Energy bounds for the spin-1 Heisenberg chain with bonds from the substitution A → ABB, B → AAA

An infinite chain has spins Sₙ of length 1 (ħ = 1). A bond of type A adds 0.5 Sₙ·Sₙ₊₁ to H, and one of type B adds Sₙ·Sₙ₊₁. Each site adds 0.5 (Sᶻₙ)². The letters are those of the infinite word that A → ABB, B → AAA generates. Bound the ground-state energy per site, e.

Bounds are rounded outwards (lower ones down, upper ones up). Gaps come from the printed bounds.

The word begins ABBAAAAAAABBABBABBABBABB. The letter counts transform by [[1, 3], [2, 0]], with leading eigenvalue 3, so A and B have frequencies 3/5 and 2/5. Counting longer words in the substituted ones gives theirs likewise. Share each term equally among the windows of three spins that hold it. H is the sum of the windows' operators, so e is at least the mean of their lowest levels.

bonds | frequency | operator | lowest level
AA | 2/5 | 0.25 S₁·S₂ + 0.25 S₂·S₃ + (1/6) (Sᶻ₁)² + (1/6) (Sᶻ₂)² + (1/6) (Sᶻ₃)² | −0.5315
AB | 1/5 | 0.25 S₁·S₂ + 0.5 S₂·S₃ + (1/6) (Sᶻ₁)² + (1/6) (Sᶻ₂)² + (1/6) (Sᶻ₃)² | −0.9394
BA | 1/5 | 0.5 S₁·S₂ + 0.25 S₂·S₃ + (1/6) (Sᶻ₁)² + (1/6) (Sᶻ₂)² + (1/6) (Sᶻ₃)² | −0.9394
BB | 1/5 | 0.5 S₁·S₂ + 0.5 S₂·S₃ + (1/6) (Sᶻ₁)² + (1/6) (Sᶻ₂)² + (1/6) (Sᶻ₃)² | −1.2678

So e ≥ −0.8420.

On four spins equal shares give −0.8109. Shares may depend on the word, if they still add up along the chain. These optimized and rounded ones do better:

bonds | frequency | operator | lowest level
AAA | 1/3 | 0.15 S₁·S₂ + 0.2 S₂·S₃ + 0.15 S₃·S₄ + 0.25 (Sᶻ₂)² + 0.25 (Sᶻ₃)² | −0.48295
AAB | 1/15 | 0.15 S₁·S₂ + 0.25 S₂·S₃ + 0.15 S₃·S₄ + 0.3 (Sᶻ₂)² + 0.15 (Sᶻ₃)² | −0.57271
ABB | 1/5 | 0.1 S₁·S₂ + 0.5 S₂·S₃ + 0.35 S₃·S₄ − 0.05 (Sᶻ₁)² + 0.25 (Sᶻ₂)² + 0.25 (Sᶻ₃)² + 0.1 (Sᶻ₄)² | −1.09897
BAA | 1/15 | 0.15 S₁·S₂ + 0.25 S₂·S₃ + 0.15 S₃·S₄ + 0.15 (Sᶻ₂)² + 0.3 (Sᶻ₃)² | −0.57271
BAB | 2/15 | 0.15 S₁·S₂ + 0.3 S₂·S₃ + 0.15 S₃·S₄ + 0.2 (Sᶻ₂)² + 0.2 (Sᶻ₃)² | −0.66492
BBA | 1/5 | 0.35 S₁·S₂ + 0.5 S₂·S₃ + 0.1 S₃·S₄ + 0.1 (Sᶻ₁)² + 0.25 (Sᶻ₂)² + 0.25 (Sᶻ₃)² − 0.05 (Sᶻ₄)² | −1.09897

So e ≥ −0.7656.

From above, cut the chain into blocks in symmetrized ground states, so that cut bonds average to zero. For example, open blocks have ground energies −0.500 for A, −1.414 for B, −1.320 for AAA, −2.146 for AAB, −2.717 for ABB and −3.007 for BAB. Optimized cuts give e ≤ −0.432 for blocks of up to 2 spins, −0.598 for 4, −0.641 for 6, −0.649 for 8 and −0.661 for 10. With up to six, the main blocks are BBABB (40% of the spins), AAAAA (20%) and AAABB (20%). After 6 substitutions A and B become blocks of 729 and 729 spins that tile the chain with the frequencies of A and B. On them, matrix-product states of bond dimension 16 have energies of at most −493.78 and −537.33, so the mean energy over the mean length gives e ≤ −0.701.

In the optimized lower bounds below, each window may pass to the next any operator on their common spins, which can beat the shares printed above. A gap is the distance to −0.701, as a fraction of that bound's depth below the infinite-temperature energy of 1/3.

spins | words | equal shares | gap | optimized | gap | time
3 | 4 | −0.8420 | 14% | −0.797 | 9.3% | 0.3 s
4 | 6 | −0.8109 | 11% | −0.763 | 6.0% | 1 s
5 | 8 | −0.778 | 7.4% | −0.734 | 3.2% | 14 s

Hence −0.734 ≤ e ≤ −0.701. The lower bound comes from the optimized windows of five spins in this table, by a separate certificate that is not printed.